Quantum free energy of a crystal with the half-Heusler structure at T = 1/8

An infinite crystal has lattice vectors (0, 2, 2), (2, 0, 2) and (2, 2, 0), with A of mass 1 at (0, 0, 0), B of mass 3 at (1, 1, 1) and C of mass 6 at (2, 2, 2). Each pair along a unit vector n has energy ½κ(n·(u − u′))² in its displacements, with κ = 2 at distance √3 and κ = 1 at distance 2. With ħ and Boltzmann's constant 1, bound W, the excess of the quantum over the classical free energy per mode.

Bounds are rounded outwards (lower ones down, upper ones up), and the gaps between them come from the printed numbers.

W is the mean of g = T ln(sinh y/y), y = 4√x, over the eigenvalues x = ω² of D, the matrix of force constants with each row divided by the mass of its site. As a sum of T ln(1 + x/ν²) over Matsubara frequencies ν, g(x) has derivatives of alternating sign. Since (a − b)² ≤ 2a² + 2b² for each spring, x is at most twice the highest ω² of one atom with the rest clamped, so x ≤ 28/3.

Site A has four springs of 2 to mass 3 and six springs of 1 to mass 6, so its own block of D has eigenvalues 14/3, 14/3, 14/3 and it adds to tr D² 3×(14/3)² + 4×4/3 + 6×1/6 = 215/3.
Site B has four springs of 2 to mass 6 and four springs of 2 to mass 1, so its own block of D has eigenvalues 16/9, 16/9, 16/9 and it adds to tr D² 3×(16/9)² + 4×2/9 + 4×4/3 = 424/27.
Site C has four springs of 2 to mass 3 and six springs of 1 to mass 1, so its own block of D has eigenvalues 7/9, 7/9, 7/9 and it adds to tr D² 3×(7/9)² + 4×2/9 + 6×1/6 = 100/27.

For k = 0, 1, …, the moments mₖ = ⟨xᵏ⟩ begin 1, 65/27, 2459/243, 109640/2187, 5123072/19683, then about 1371.70. The means of (28/3 − x)xᵏ begin 187/27, 3001/243, 96916/2187, 4086688/19683, then about 1057.57. These means, and the rules and series below, use the unrounded moments.

A Gauss, Radau or Lobatto rule replaces the spectrum by a few weighted nodes with the same moments up to order K, fixing none, one or both ends of x's range as nodes. The others are the roots of a polynomial that is orthogonal under the weight which vanishes at those ends. The rule integrates a Hermite interpolant of g, whose remainder has one sign, so rules with a node at 0 give lower bounds and the others upper bounds.
K = 1: Lobatto gives (187/252) g(0) + (65/252) g(28/3), so W ≥ 0.290.
   Gauss gives g(65/27), so W ≤ 0.461.
K = 2: Radau gives 0.4273 g(0) + 0.5727 g(2459/585), so W ≥ 0.386.
   Radau gives 0.91732 g(1.7831) + 0.08268 g(28/3) ≈ 0.3409 + 0.0933, so W ≤ 0.435.
K = 3: Lobatto gives 0.3733 g(0) + 0.5991 g(3.588) + 0.02762 g(28/3) ≈ 0 + 0.364 + 0.031, so W ≥ 0.395.
   Gauss, from the roots of 28368x² − 169085x + 119991, gives 0.63279 g(0.82340) + 0.3672 g(5.137) ≈ 0.1302 + 0.2831, so W ≤ 0.414.
K = 4: Radau, from the roots of 1079919x² − 7043880x + 7119808, gives 0.1531 g(0) + 0.51156 g(1.2505) + 0.3353 g(5.272) ≈ 0 + 0.1459 + 0.2629, so W ≥ 0.4088.
   Radau, from the roots of x² − 5.768840x + 3.888202, gives 0.6166 g(0.7793) + 0.380164 g(4.98957) + 0.003219 g(28/3) ≈ 0.12143 + 0.28759 + 0.00363, so W ≤ 0.4127.

Gaps are relative to the last row's midpoint, W ≈ 0.410, and some odd K are skipped.
K | W ≥ | W ≤ | gap/W
5 | 0.4092 | 0.4108 | 0.39%
6 | 0.41001 | 0.41063 | 0.15%
7 | 0.41016 | 0.41050 | 0.083%
8 | 0.410402 | 0.410483 | 0.020%
10 | 0.410430 | 0.410443 | 0.0032%
12 | 0.4104346 | 0.4104380 | 0.00083%
These rules and 12 exact moments took 1 s. The Wigner–Kirkwood series begins with about 0.8025 − 1.799 + 9.054 − 56.41 ≈ −48.35, with growing terms. Over a range of T, K = 8 gives:
T | W ≥ | W ≤
1/2 | 0.178923 | 0.178924
1/4 | 0.292135 | 0.292137
1/8 | 0.410402 | 0.410483
1/16 | 0.50875 | 0.50943
1/32 | 0.5787 | 0.5805

The derivatives of √x alternate too, so the K = 12 rules put the zero-point energy per mode at 0.6928 ≤ ⟨ω⟩/2 ≤ 0.6942.